Barta's bound for the Heisenberg model on a 20-site fragment of the body-centred cubic lattice

For 20 spins 1/2, H = Σ Sᵢ·Sⱼ over 31 bonds: 1–3, 1–5, 2–6, 2–7, 3–8, 4–8, 4–9, 5–8, 5–9, 6–9, 6–10, 7–9, 7–10, 8–11, 9–11, 9–12, 10–12, 10–13, 11–14, 11–15, 12–14, 12–15, 12–16, 12–17, 13–16, 13–17, 13–18, 14–19, 15–19, 16–20, 18–20. Bound the lowest energy E with total Sᶻ = 0, and the step from E to the lowest energy with Sᶻ = 1.

Bounds are rounded outwards (lower ones down, upper ones up) unless marked “about”. Errors and the step's range come from the printed bounds.

Rotating the sublattice {1,2,8,9,10,14…18} by π about z (Marshall) makes every exchange element −1/2, so E ≥ min Hψ/ψ for any ψ > 0 on the 184,756 configurations with 10 spins down. By Lieb–Mattis the ground state has spin (10 − 10)/2 = 0, so E is its energy. If a counts antiparallel bonds, ψ = 1 has Hψ/ψ = 7.75 − a. As a is at most 31 and averages 31×2×10×10/(20×19) = 310/19, −23.25 ≤ E ≤ −8.565.

Take ψ = tᵃ with t = 1.23. Exchanging an antiparallel bond's spins adds −½t^(the change in a) to the diagonal energy. The worst configuration at 14 of the 26 values of a:
a | configurations | down spins of the worst | Hψ/ψ
31 | 2 | {1,2,8,9,10,14…18} | −7.75 − ½(2t⁻² + 6t⁻³ + 4t⁻⁴ + 6t⁻⁵ + 4t⁻⁶ + 6t⁻⁷ + 2t⁻⁸ + t⁻¹⁰) ≥ −13.499
28 | 16 | {2,3,5,9,10,14…18} | −6.25 − ½(t + 1 + t⁻¹ + 3t⁻² + 7t⁻³ + 3t⁻⁴ + 5t⁻⁵ + 2t⁻⁶ + 3t⁻⁷ + 2t⁻⁸) ≥ −13.020
26 | 112 | {3…7,14…18} | −5.25 − ½(4t⁻¹ + 8t⁻² + 14t⁻³) ≥ −13.282
24 | 634 | {2,3,5,9,10,11,12,16,18,19} | −4.25 − ½(2t² + 8t⁻¹ + 6t⁻² + 8t⁻³) ≥ −13.148
22 | 2778 | {2,3,4,5,10,12,14,15,16,18} | −3.25 − ½(2t⁴ + 2t + 1 + 9t⁻¹ + 6t⁻² + 2t⁻³) ≥ −13.448
21 | 5430 | {1,2,4,8,10,12,14,15,16,18} | −2.75 − ½(t⁶ + 2t⁴ + 12t⁻¹ + 6t⁻²) ≥ −13.632
20 | 9218 | {2,3,5,8,10,12,14,15,16,18} | −2.25 − ½(t⁶ + t⁴ + t³ + t² + 2 + 11t⁻¹ + 3t⁻²) ≥ −13.276
18 | 21,934 | {3,4,5,6,9,12,14,16,17,18} | −1.25 − ½(2t⁵ + 2t⁴ + 4t + 2 + 4t⁻¹ + 4t⁻²) ≥ −12.763
16 | 30,538 | {1,4,5,6,9,12,14,16,17,18} | −0.25 − ½(2t⁵ + 2t⁴ + t³ + 2t² + 4t + 1 + 2t⁻¹ + 2t⁻²) ≥ −12.232
14 | 18,926 | {2,3,6,8,10,11,13,14,18,19} | 0.75 − ½(2t⁵ + 2t⁴ + 2t³ + 4t² + 4t) ≥ −11.701
12 | 6450 | {1,3,6,10,12…17} | 1.75 − ½(t⁸ + t⁵ + 2t⁴ + 3t³ + 3t + 2t⁻¹) ≥ −10.016
10 | 1320 | {1,5,6,7,9,10,12,13,16,17} | 2.75 − ½(t⁶ + 3t⁵ + 2t⁴ + t³ + t² + 2t) ≥ −8.411
8 | 164 | {2,4,6,7,9,10,11,12,14,15} | 3.75 − ½(t⁷ + t⁶ + t⁵ + 2t⁴ + t² + 2t) ≥ −5.795
6 | 2 | {2,6,7,9,10,11,12,14,15,19} | 4.75 − ½(2t⁶ + 2t⁵ + 2t⁴) ≥ −3.817
The other values of a give at least −13.464, so E ≥ −13.632. Raising t worsens the row a = 21, and lowering it a = 31. Numerically, those values of a hold 10% and 6.7% of the true state's weight.

For comparison, H is the sum of the stars of 2, 3, 4 and 6 bonds around {1,2,8,9,10,14…18}, with the minima −(2 + 2)/4, −(3 + 2)/4, −(4 + 2)/4 and −(6 + 2)/4, so E ≥ −4×1 − 3×1.25 − 2×1.5 − 2 = −12.75.

The eigenvector certifies −11.52445 ≤ E ≤ −11.52444. Barta's and Rayleigh's bounds, each optimized, with parameters counted after symmetry and errors relative to that upper end:
  tᵃ (1 parameter, 0.3 s): −13.593 (18%) and −10.771 (6.5%)
  a factor per bond (13 parameters, 0.8 s): −12.623 (9.5%) and −11.095 (3.7%)
  + pairs at distance 2 (33 parameters, 2 s): −12.198 (5.8%) and −11.403 (1.1%)
  + all pairs (73 parameters, 13 s): −11.987 (4.0%) and −11.469 (0.48%)
Rayleigh's best t is about 1.348, and at its unrounded value Barta's bound is about −18.6.

With 9 spins down, such functions give [−11.756, −11.184]. So by them alone the singlet–triplet gap lies between −11.756 + 11.469 = −0.287 and −11.184 + 11.987 = 0.803, which doesn't even show its sign. That sector's eigenvector certifies [−11.22896, −11.22895], and the two eigenvectors narrow the difference to [0.29548, 0.2955].